Anticommutation bounds for the Ising–Dzyaloshinskii–Moriya model on a centred tetrahedron

With Pauli matrices X, Y, Z on 5 sites, H is the sum of
3ZᵢZⱼ + XᵢYⱼ − YᵢXⱼ on i–j = 1–2, 1–3, 1–4, 1–5, 2–3, 2–4, 2–5, 3–4, 3–5, 4–5
Bound its lowest eigenvalue E₀.

Bounds, including those on the stars' eigenvalues, are rounded outwards (lower ones down, upper ones up). Percentages come from the printed bounds.

The 30 terms alone give E₀ ≥ −10×3 − 20×1 = −50. If strings P anticommute in pairs, (Σ cP)² = Σ c². Split H into such groups, and add up their minima:
  3Z₁Z₂ + X₂Y₃ − Y₂X₄ ≥ −√11
  X₁Y₂ + 3Z₂Z₃ + X₂Y₅ ≥ −√11
  −Y₁X₂ + 3Z₂Z₄ − Y₂X₅ ≥ −√11
  3Z₁Z₃ − Y₁X₄ + X₃Y₄ ≥ −√11
  X₁Y₃ + 3Z₁Z₅ + X₃Y₅ ≥ −√11
  −Y₁X₃ + X₁Y₄ + 3Z₃Z₄ ≥ −√11
  3Z₁Z₄ + X₁Y₅ − Y₄X₅ ≥ −√11
  −Y₁X₅ + 3Z₃Z₅ + X₄Y₅ ≥ −√11
  −Y₂X₃ + 3Z₂Z₅ − Y₃X₅ ≥ −√11
  X₂Y₄ − Y₃X₄ + 3Z₄Z₅ ≥ −√11
So E₀ ≥ −10×√11 ≥ −33.167.

Or split H into stars, each with half of each of one site's bonds. Their lowest eigenvalues are at least −6.425 for {1…5}, so E₀ ≥ −32.125.

From above, take a stabilizer state with Z₁Z₂ = X₁Y₂ = Z₃Z₄ = X₃Y₄ = −1. Then Y₁X₂ = Z₁Z₂·X₁Y₂ = +1 and Y₃X₄ = Z₃Z₄·X₃Y₄ = +1. The other 24 terms average 0, as each anticommutes with one of these (Z₁Z₃ with X₁Y₂, X₁Y₃ with Z₁Z₂, Y₁X₃ with Z₁Z₂, Z₁Z₄ with X₁Y₂, X₁Y₄ with Z₁Z₂, Y₁X₄ with Z₁Z₂, Z₁Z₅ with X₁Y₂, X₁Y₅ with Z₁Z₂, …). So E₀ ≤ −2×3 − 4×1 = −10.

Diagonalization certifies −15.27579 ≤ E₀ ≤ −15.27578. Relative to that upper bound, the groups are 117% off, the stars 110% and the stabilizer state 35%. A moment bound minimizes ⟨H⟩ requiring only ⟨O†O⟩ ≥ 0, for O in the span of 1 and:
  the 15 single Paulis (50 moments after symmetry): E₀ ≥ −22.889, 50% off
  the 30 terms, knowing only which anticommute (Lovász): E₀ ≥ −32.146, 110% off
  the terms, with their true products (145 moments): E₀ ≥ −17.172, 12% off
  + all strings on a site or bond (255 moments, 0.4 s): E₀ ≥ −16.869, 10% off
  + products of touching terms (255 moments, 0.8 s): E₀ ≥ −15.27579, <0.001% off
  + products of any two terms (255 moments, 3 s): E₀ ≥ −15.27579, <0.001% off

Uncertified means of each type of term:
term | Lovász | last relaxation | a ground state
ZZ | −0.933 | −0.200 | −0.200
XY | −0.207 | −0.463 | −0.463
YX | 0.207 | 0.463 | 0.463